21 free fermions in a nonomino

· A B ·
C D E ·
F G H I

A to I are unit squares. Spinless fermions fill the lowest 21 levels λₙ of the continuum −∇² in their union, which has hard walls. Bound each level and the total energy. Which level is sin πx sin πy?

Bounds are rounded outwards (lower ones down, upper ones up). Gaps and percentages come from the printed bounds.

With area 9, the Li–Yau bound on the sum is 2π×21²/9 ≥ 307.8. Cutting the region into rectangles, and freeing each side that isn't entirely wall, lowers every level. A rectangle's levels are π² times the sum of (half-waves/length)² along x and y:

piece | size | hard on | levels/π²
AB | 2×1 | left, right, top | (1/2)² + (1/2)² = 1/2; 1 + (1/2)² = 5/4; (1/2)² + (3/2)² = 5/2; (3/2)² + (1/2)² = 5/2; 1 + (3/2)² = 13/4; too high: 2² + (1/2)² = 17/4
CDEFGH | 3×2 | left, bottom | (1/6)² + (1/4)² = 13/144; (1/2)² + (1/4)² = 5/16; (1/6)² + (3/4)² = 85/144; (5/6)² + (1/4)² = 109/144; (1/2)² + (3/4)² = 13/16; (5/6)² + (3/4)² = 181/144; (7/6)² + (1/4)² = 205/144; (1/6)² + (5/4)² = 229/144; (1/2)² + (5/4)² = 29/16; (7/6)² + (3/4)² = 277/144; (5/6)² + (5/4)² = 325/144; (3/2)² + (1/4)² = 37/16; (3/2)² + (3/4)² = 45/16; (7/6)² + (5/4)² = 421/144; (1/6)² + (7/4)² = 445/144; too high: (1/2)² + (7/4)² = 53/16
I | 1×1 | right, bottom, top | (1/2)² + 1 = 5/4; (3/2)² + 1 = 13/4; too high: (1/2)² + 2² = 17/4

Hard partitions raise every level:

piece | size | levels/π²
ABDEGH | 2×3 | (1/2)² + (1/3)² = 13/36; (1/2)² + (2/3)² = 25/36; 1 + (1/3)² = 10/9; (1/2)² + 1 = 5/4; 1 + (2/3)² = 13/9; 1 + 1 = 2; (1/2)² + (4/3)² = 73/36; (3/2)² + (1/3)² = 85/36; (3/2)² + (2/3)² = 97/36; 1 + (4/3)² = 25/9; (1/2)² + (5/3)² = 109/36; (3/2)² + 1 = 13/4; 1 + (5/3)² = 34/9; (3/2)² + (4/3)² = 145/36; 2² + (1/3)² = 37/9; (1/2)² + 2² = 17/4; too high: 2² + (2/3)² = 40/9
CF | 1×2 | 1 + (1/2)² = 5/4; 1 + 1 = 2; 1 + (3/2)² = 13/4; 2² + (1/2)² = 17/4; too high: 1 + 2² = 5
I | 1×1 | 1 + 1 = 2; too high: 1 + 2² = 5

Crouzeix–Raviart levels μₙ on triangles of diameter at most h give 1/λₙ ≤ 1/μₙ + (0.1893h)² (Liu). This proves λ₂₈ ≥ 48.4, which lets the Lehmann–Goerisch method turn 27 piecewise polynomial Ritz functions into lower bounds. Level by level, there are four lower bounds and two upper ones:

n | ≥ cut | ≥ enclosing 4×3 box | ≥ Liu | ≥ Lehmann | ≤ Ritz | ≤ partitioned
1 | 0.89 | 1.71 | 2.67 | 2.6861 | 2.6862 | 3.57
2 | 3.08 | 3.56 | 5.59 | 5.6097 | 5.6098 | 6.86
3 | 4.93 | 5.00 | 6.70 | 6.7474 | 6.7476 | 10.97
4 | 5.82 | 6.64 | 10.41 | 10.4743 | 10.4744 | 12.34
5 | 7.47 | 6.85 | 11.17 | 11.2592 | 11.2593 | 12.34
6 | 8.01 | 9.93 | 11.76 | 11.8313 | 11.8314 | 14.26
7 | 12.33 | 10.48 | 14.88 | 14.9717 | 14.9718 | 19.74
8 | 12.33 | 10.96 | 15.15 | 15.2470 | 15.2471 | 19.74
9 | 12.40 | 12.33 | 19.34 | 19.5258 | 19.5259 | 19.74
10 | 14.05 | 14.25 | 19.40 | 19.5828 | 19.5829 | 20.02
11 | 15.69 | 15.42 | 19.60 | 19.7392 | 19.7393 | 23.31
12 | 17.88 | 16.51 | 23.05 | 23.3247 | 23.3249 | 26.60
13 | 18.98 | 18.16 | 24.66 | 24.9121 | 24.9123 | 27.42
14 | 22.27 | 19.73 | 26.60 | 26.9092 | 26.9094 | 29.89
15 | 22.82 | 19.80 | 27.87 | 28.2071 | 28.2074 | 32.08
16 | 24.67 | 20.01 | 29.09 | 29.4609 | 29.4614 | 32.08
17 | 24.67 | 23.09 | 29.60 | 29.9836 | 29.9840 | 37.29
18 | 27.75 | 23.30 | 32.69 | 33.1428 | 33.1436 | 39.76
19 | 28.85 | 25.29 | 35.09 | 35.6309 | 35.6325 | 40.58
20 | 30.49 | 26.59 | 35.83 | 36.3037 | 36.3063 | 41.95
21 | 32.07 | 27.41 | 37.44 | 38.1176 | 38.1200 | 41.95

Below, bracketing sums the cut and partitioned columns, and the finer Liu row and the last row sum theirs. The other rows are separate runs. Rows with a polynomial degree use Lehmann–Goerisch and Ritz, on meshes that are plain or graded towards the re-entrant corners. Liu's totals are compared with the last upper bound.

method | size | total ≥ | total ≤ | gap/upper | time
bracketing | 3 and 3 pieces | 347 | 513 | 32% | –
Liu, h = 0.35 | 404 edges | 377.9 | – | 15% | 60 ms
Liu, h = 0.088 | 6800 edges | 438.5 | – | 1.2% | 0.9 s
degree 2 | 117 functions | no bound, as Ritz value 27 is 52.84 | 470.8 | – | 8 ms
degree 3 | 283 functions | 432 | 446 | 3.1% | 30 ms
degree 3, graded | 487 functions | 438.1 | 445.2 | 1.6% | 50 ms
degree 5, graded | 1991 functions | 443.667 | 443.678 | 0.0025% | 0.1 s

The function sin πx sin πy vanishes on every grid line, so 2π² = 19.739… is an exact level. Only the enclosure of λ₁₁ contains it, so it is that level, and simple. It has 9 nodal domains, where Courant's theorem allows 11.